A Delsarte–Yudin test of the axes through the vectors with 4 nonzero entries ±1 in 8 dimensions as a ground state of exp(−r²) on ℝP⁷

N = 560 undirected axes in ℝ⁸ act as classical particles. Two at an angle θ have the distance r = sin θ. The energy E sums exp(−r²) over all 156520 pairs, and E₀ is its minimum. The candidate is the axes through the vectors in ℝ⁸ with 4 entries ±1 and any others 0, normalized.

Bounds are rounded outwards (lower ones down, upper ones up). Unlike other decimals, differences from a bound (also as percentages) use its printed value.

A vector that shares j nonzero positions with a given one, i of them with the opposite sign, can be chosen in C(4, j) C(j, i) C(4, 4 − j) 2^(4 − j) ways, and the inner product is (j − 2i)/4. Opposite points share an axis, so the counts at ± each inner product are added and halved.

With t = cos²θ, a pair has f(t) = exp(t − 1). The zonal polynomials of ℝP⁷ are P₁ = (8t − 1)/7, P₂ = (40t² − 20t + 1)/21, P₃ = (896t³ − 840t² + 180t − 5)/231, P₄ = (3840t⁴ − 5376t³ + 2240t² − 280t + 5)/429, P₅ = (22528t⁵ − 42240t⁴ + 26880t³ − 6720t² + 560t − 7)/1001, … Decimals are calculated from unrounded values, and then rounded.
t | partners n | f | P₁ | P₂ | P₃ | P₄ | P₅
0 | 155 | 0.36787944 | −1/7 | 1/21 | −5/231 | 5/429 | −1/143
1/16 | 224 | 0.39160563 | −1/14 | −1/224 | 17/1232 | −427/36608 | 3937/512512
1/4 | 148 | 0.47236655 | 1/7 | −1/14 | 1/154 | 2/143 | −10/1001
9/16 | 32 | 0.64564853 | 1/2 | 11/96 | −23/528 | −4129/109824 | 415/73216
So E/N = ½ Σ n f = 117.65599. The candidate's structure factors S_k = 1 + Σ n P_k are S₁ = 0, S₂ = 10/21, S₃ = 10/33, S₄ = 35/33, S₅ = 340/1001, so it's a 1-design. Any configuration's S_k are sums of squares, and for h = Σ c_k P_k,
2E/N = 560c₀ − h(1) + Σ n (f − h) + Σ_(k≥1) c_k S_k.
A bound needs h ≤ f and c₁, c₂, … ≥ 0.

Interpolating f at its own 0, 1/16, 1/16, 1/4, 1/4, 9/16, 9/16 gives Newton coefficients 0.36787944, 0.37961897, 0.19178654, 0.06739918, 0.017385128, 0.0037462904, 0.00065800332, and h = 0.42185486 + 0.41912789 P₁ + 0.1336167 P₂ + 0.022667176 P₃ + 0.0025119936 P₄ + 0.00020065852 P₅ + (1.0923883×10⁻⁵) P₆. It proves E₀/N ≥ 117.6193, and misses the candidate by (c₂S₂ + c₃S₃ + c₄S₄ + c₅S₅ + c₆S₆)/2 ≈ 0.037.

In an ideal 4-design, the 559 partners would have Σt = 69, Σt² = 20, Σt³ = 31/4, Σt⁴ = 27/8. Radau quadrature puts them at 0 and the roots of 308t² − 178t + 17, that is at 0, 0.1207, 0.4572, with weights 198.88, 284.26, 75.86. Let h touch f nearby. The divided differences of f at 0, 1/5, 1/5, 1/2, 1/2 are
order 0: 0.36787944, 0.44932896, 0.44932896, 0.60653066, 0.60653066
order 1: 0.40724761, 0.44932896, 0.52400565, 0.60653066
order 2: 0.21040675, 0.24892229, 0.27508336
order 3: 0.077031092, 0.087203554
order 4: 0.020344924
Newton's products expand as
t = 1/8 + (7/8) P₁
t(t − 1/5) = 1/80 + (21/80) P₁ + (21/40) P₂
t(t − 1/5)² = 9/1600 + (151/1600) P₁ + (903/3200) P₂ + (33/128) P₃
t(t − 1/5)²(t − 1/2) = 1/4000 + (17/1280) P₁ + (2107/32000) P₂ + (33/256) P₃ + (143/1280) P₄
So h = 0.42185386 + 0.41911345 P₁ + 0.13354034 P₂ + 0.022482166 P₃ + 0.0022729095 P₄. The slack f − h = t(t − 1/5)²(t − 1/2)² f⁽⁵⁾(ξ)/120 is nonnegative, like every derivative of f. Hence E₀/N ≥ (560c₀ − h(1))/2 ≈ (560 × 0.42185386 − 0.99926273)/2, and
117.6194 ≤ E₀/N ≤ 117.6560.

These bounds differ by 0.0366, which is 15% of the 0.252 saved over random positions. Of the slack, 0.3% comes from t = 1/16, under 0.1% from t = 1/4, 0.1% from t = 9/16, 87.0% from S₂, 9.3% from S₃ and 3.3% from S₄.

Lower degrees give 116.3 (degree 1, contacts at 0.123), 117.54 (degree 2, contacts at 0, 0.29) and 117.617 (degree 3, contacts at 0.051, 0.409).